Four particles on a line with contact forces, of masses 5, 5, 1 and 1

In the 1D continuum (ħ = 1), four particles with masses 5, 5, 1 and 1 have
H = p₁²/10 + p₂²/10 + p₃²/2 + p₄²/2 + δ(x₁₂) − δ(x₁₃) − 4δ(x₁₄) − δ(x₂₃) − 4δ(x₂₄) − 2δ(x₃₄).
E is the bottom of the spectrum at zero total momentum, with no exchange symmetry imposed. Here xᵢⱼ = xᵢ − xⱼ.

Final and intermediate bounds are rounded outwards (lower ones down, upper ones up). Percentage gaps come from the printed bounds.

1. Pairs. If the momentum k is conjugate to a separation x, the lowest level of ak² − gδ(x) is −g²/(4a). A sum of such terms is at least the sum of their minima, and repulsions can be dropped. If each particle splits its kinetic energy equally among its attractive pairs, they get a = 13/60, 13/60, 13/60, 13/60, 1/3, and E ≥ −(2/(13/60) + 2·16/(13/60) + 4/(1/3))/4 = −549/13 ≥ −42.24.

2. Local energy. The kinks of ψ = exp(−(1/6)(−15|x₁₂| + 5|x₁₃| + 20|x₁₄| + 5|x₂₃| + 20|x₂₄| + 6|x₃₄|)) cancel every δ. With the particles in a given order, ψ decays along each gap at a rate that sums the coefficients across it. Let Q = Σ (change of rate at a particle)²/(its mass). With rates in units of 1/6, Hψ/ψ = −(1/72)Q. Up to symmetry the orders are
1234: rates 10, 50, 46; Q = 10²/5 + 40²/5 + 4² + 46² = 2472
1243: rates 10, 50, 16; Q = 10²/5 + 40²/5 + 34² + 16² = 1752
1324: rates 10, 16, 46; Q = 10²/5 + 6² + 30²/5 + 46² = 2352
1342: rates 10, 16, 10; Q = 10²/5 + 6² + 6² + 10²/5 = 112
1423: rates 10, 16, 16; Q = 10²/5 + 6² + 16² = 312
3124: rates 16, 16, 46; Q = 16² + 30²/5 + 46² = 2552
By Barta's inequality the worst order, 3124, gives E ≥ −(1/72)·2552 = −319/9 ≥ −35.45.

3. The same ψ as a trial state. An order's weight is its relative multiplicity (1 unless marked) over the product of its rates:
Σ weights = 1/23000 + 1/8000 + 1/7360 + 1/1600 + 1/2560 + 1/11776 ≤ 0.0014049,
Σ weights·Q = 2472/23000 + 1752/8000 + 2352/7360 + 112/1600 + 312/2560 + 2552/11776 ≥ 1.0546,
so E ≤ −(1/72)·1.0546/0.0014049 ≤ −10.42.

Result: −35.45 ≤ E ≤ −10.42. Relative to the trial state's total binding, 10.42, the gaps are 305% (equal shares) and 240% (local energy). Orders equivalent to 3124 hold 6.0% of ψ², and those equivalent to 1342, with the largest weight, hold 44.5%.

The same argument bounds each pair of fragments. Their largest Q (0 for one without attraction) add up to one of these values, each shown for one split:
234 and 1: 11² + 15²/5 + 26² = 842
124 and 3: 5²/5 + 35²/5 + 40² = 1850
123 and 4: 10²/5 + 20²/5 + 10² = 200
34 and 12: 6² + 6² = 72
24 and 13: 20²/5 + 20² + 5²/5 + 5² = 510
So the break-up threshold is at least −(1/72)·1850 ≥ −25.70, which is too low for −10.42 to prove binding.

Second case. Four particles with masses 5, 5, 1 and 1 have
H = p₁²/10 + p₂²/10 + p₃²/2 + p₄²/2 − 6δ(x₁₂) − 6δ(x₁₃) − δ(x₁₄) − 6δ(x₂₃) − δ(x₂₄) − δ(x₃₄).

1. Pairs. If each particle splits its kinetic energy equally among its pairs, they get a = 1/15, 0.2, 0.2, 0.2, 0.2, 1/3, and E ≥ −(36/(1/15) + 2·36/0.2 + 2/0.2 + 1/(1/3))/4 = −913/4 ≥ −228.3.

2. Local energy. The kinks of ψ = exp(−(1/6)(90|x₁₂| + 30|x₁₃| + 5|x₁₄| + 30|x₂₃| + 5|x₂₄| + 3|x₃₄|)) cancel every δ. With rates in units of 1/6, Hψ/ψ = −(1/72)Q. Up to symmetry the orders are
1234: rates 125, 70, 13; Q = 125²/5 + 55²/5 + 57² + 13² = 7148
1243: rates 125, 70, 63; Q = 125²/5 + 55²/5 + 7² + 63² = 7748
1324: rates 125, 128, 13; Q = 125²/5 + 3² + 115²/5 + 13² = 5948
1342: rates 125, 128, 125; Q = 125²/5 + 3² + 3² + 125²/5 = 6268
1423: rates 125, 128, 63; Q = 125²/5 + 3² + 65²/5 + 63² = 7948
3124: rates 63, 128, 13; Q = 63² + 65²/5 + 115²/5 + 13² = 7628
By Barta's inequality the worst order, 1423, gives E ≥ −(1/72)·7948 = −1987/18 ≥ −110.4.

3. The same ψ as a trial state.
Σ weights = 1/113750 + 1/551250 + 1/208000 + 1/2000000 + 1/1008000 + 1/104832 ≤ 0.000026445,
Σ weights·Q = 7148/113750 + 7748/551250 + 5948/208000 + 6268/2000000 + 7948/1008000 + 7628/104832 ≥ 0.18927,
so E ≤ −(1/72)·0.18927/0.000026445 ≤ −99.4.

Result: −110.4 ≤ E ≤ −99.4. Relative to the trial state's total binding, 99.4, the gaps are 130% (equal shares) and 11.1% (local energy). Orders equivalent to 1423 hold 3.8% of ψ², and those equivalent to 3124, with the largest weight, hold 36.1%.

The same argument bounds each pair of fragments. Their largest Q add up to one of these values, each shown for one split:
234 and 1: 35²/5 + 2² + 33² = 1338
124 and 3: 95²/5 + 95²/5 = 3610
123 and 4: 120²/5 + 60²/5 + 60² = 7200
34 and 12: 3² + 3² + 90²/5 + 90²/5 = 3258
24 and 13: 5²/5 + 5² + 30²/5 + 30² = 1110
So the break-up threshold is at least −(1/72)·7200 = −100, which is too low for −99.4 to prove binding.

Third case. Four particles with masses 5, 5, 1 and 1 have
H = p₁²/10 + p₂²/10 + p₃²/2 + p₄²/2 − δ(x₁₂) − 2δ(x₁₃) − 2δ(x₂₃) − 2δ(x₃₄).

1. Pairs. If each particle splits its kinetic energy equally among its attractive pairs, they get a = 0.1, 13/60, 13/60, 2/3, and E ≥ −(1/0.1 + 2·4/(13/60) + 4/(2/3))/4 = −172/13 ≥ −13.231.

2. Local energy. The kinks of ψ = exp(−(1/6)(15|x₁₂| + 10|x₁₃| + 10|x₂₃| + 6|x₃₄|)) cancel every δ. With rates in units of 1/6, Hψ/ψ = −(1/72)Q. Up to symmetry the orders are
1234: rates 25, 20, 6; Q = 25²/5 + 5²/5 + 14² + 6² = 362
1243: rates 25, 20, 26; Q = 25²/5 + 5²/5 + 6² + 26² = 842
1324: rates 25, 31, 6; Q = 25²/5 + 6² + 25²/5 + 6² = 322
1342: rates 25, 31, 25; Q = 25²/5 + 6² + 6² + 25²/5 = 322
1423: rates 25, 31, 26; Q = 25²/5 + 6² + 5²/5 + 26² = 842
3124: rates 26, 31, 6; Q = 26² + 5²/5 + 25²/5 + 6² = 842
By Barta's inequality a worst order, 1243, gives E ≥ −(1/72)·842 = −421/36 ≥ −11.695.

3. The same ψ as a trial state.
Σ weights = 1/3000 + 1/13000 + 1/4650 + 1/19375 + 1/20150 + 1/4836 = 7/7500 ≤ 0.00093334,
Σ weights·Q = 362/3000 + 842/13000 + 322/4650 + 322/19375 + 842/20150 + 842/4836 = 0.4872,
so E ≤ −(1/72)·0.4872/0.00093334 ≤ −7.249.

Result: −11.695 ≤ E ≤ −7.249. Relative to the trial state's total binding, 7.249, the gaps are 82.5% (equal shares) and 61.3% (local energy). Orders equivalent to 1243 hold 8.2% of ψ², and those equivalent to 1234, with the largest weight, hold 35.7%.

The same argument bounds each pair of fragments. Their largest Q add up to one of these values, each shown for one split:
234 and 1: 10²/5 + 6² + 16² = 312
124 and 3: 15²/5 + 15²/5 = 90
123 and 4: 25²/5 + 5²/5 + 20² = 530
34 and 12: 6² + 6² + 15²/5 + 15²/5 = 162
24 and 13: 10²/5 + 10² = 120
So the break-up threshold is at least −(1/72)·530 ≥ −7.362, which is too low for −7.249 to prove binding.